Three polarized electrons on a sphere around a monopole

Three polarized electrons move on a continuous sphere of radius R = 5 bohr, pierced evenly by nine flux quanta (all Landau levels, no Zeeman term). In units of R and ħ²/mR², and with kinetic momenta π, H = Σ½πᵢ² + ΣV over three pairs, with V = 5/r along the chord r. E is the lowest level with L = 15/2.

Bounds are rounded outwards (lower ones down, upper ones up). Gaps come from the printed numbers.

Shells l = 9/2, 11/2, 13/2, 15/2, … have energies 2.25, 7.75, 14.25, 21.75, … This symmetry first occurs in the configuration (9/2)³, and has 1, 4, 4, 4, 2, 10, 5, … multiplets at kinetic energies 6.75, 12.25, 17.75, 18.75, 23.25, 24.25, 26.25, … So r ≤ 2 gives E ≥ 6.75 + 3 × 2.5 = 14.25.

In Legendre polynomials 1/r = ΣPₖ and r = 4/3 − (4/5)P₁ − (4/21)P₂ − (4/45)P₃ − (4/77)P₄ − … By exchange symmetry and angular momentum J, that state and the first of some other symmetries have these numbers of pairs.
pair | J | ⟨1/r⟩ = ⟨P₀⟩ + ⟨P₁⟩ + … | ⟨r⟩ | L = 15/2 | L = 13/2 | L = 11/2 | L = 7/2
(9/2)², antisymmetric | 2 | 1 − 87/121 + 43/121 − 161/1573 + 3/1573 + … = 1932/3553 | 1.84954 | 0 | 10/11 | 17/33 | 52/33
(9/2)², antisymmetric | 4 | 1 − 59/121 + 1/121 + 2429/20449 − 1051/20449 + … ≈ 0.592322 | 1.71384 | 57/143 | 27/143 | 170/143 | 60/143
(9/2)², antisymmetric | 6 | 1 − 15/121 − 32/121 + 1120/20449 + 984/20449 + … ≈ 0.704361 | 1.47580 | 21/11 | 17/22 | 56/165 | 1/165
(9/2)², antisymmetric | 8 | 1 + 45/121 − 12/121 − 2940/20449 − 1116/20449 + … ≈ 1.06345 | 1.07068 | 9/13 | 323/286 | 684/715 | 714/715
For L = 15/2, first order is 6.75 + 5 × (0.23610 + 1.34469 + 0.73623), so E ≤ 18.336. Bazley's V ≥ Π(ΠV⁻¹Π)⁻¹Π, with Π projecting on this configuration, puts 1/⟨r⟩ for ⟨1/r⟩, giving 6.75 + 5 × (0.23258 + 1.29360 + 0.64661) ≈ 17.614, but the untouched levels start at 12.25, so only that much is proved.

Projecting V + c on all products under a kinetic cut leaves the others above cut − 3c. For example 1/(V + 14.6) ≈ 0.0528 − 0.00957P₁ − 0.00664P₂ − 0.00492P₃ − … Against Rayleigh–Ritz there, relative to the Coulomb shift 11.1:
cut | multiplets | c | lower | upper | gap | time
17.75 | 5 | 0 | 17.742 | 17.863 | 1.1% | 10 ms
24.25 | 15 | 2.1 | 17.810 | 17.839 | 0.26% | 40 ms
34.75 | 50 | 5.6 | 17.8216 | 17.8277 | 0.055% | 0.16 s
45.75 | 104 | 9.3 | 17.8233 | 17.8267 | 0.031% | 0.27 s
61.75 | 219 | 14.6 | 17.8244 | 17.8260 | 0.014% | 3.3 s
At the last cut c = 0 would give 17.8229. Altogether 17.8244 ≤ E ≤ 17.8260. In the trial state's main configurations, the projected (and trial) state has weight 0.933 (0.933) in (9/2)³, 0.064 (0.065) in (9/2)²(11/2) and 0.001 (0.001) in (9/2)(11/2)², and its pairs average P₁ ≈ −0.144 (−0.145), P₂ ≈ −0.206 (−0.206) and P₃ ≈ 0.046 (0.046).

The same method encloses those other symmetries' lowest levels.
symmetry | first in | first order | lowest level | against E
L = 13/2 | (9/2)³ | 6.75 + 5 × (0.49433 + 0.11184 + 0.54428 + 1.20103) ≈ 18.507 | [17.9741, 17.9798] | 0.1481 to 0.1554 above
L = 11/2 | (9/2)³ | 6.75 + 5 × (0.28012 + 0.70416 + 0.23906 + 1.01734) ≈ 17.953 | [17.4719, 17.4767] | 0.3477 to 0.3541 below
L = 7/2 | (9/2)³ | 6.75 + 5 × (0.85684 + 0.24853 + 0.00427 + 1.06196) ≈ 17.608 | [17.1495, 17.1547] | 0.6697 to 0.6765 below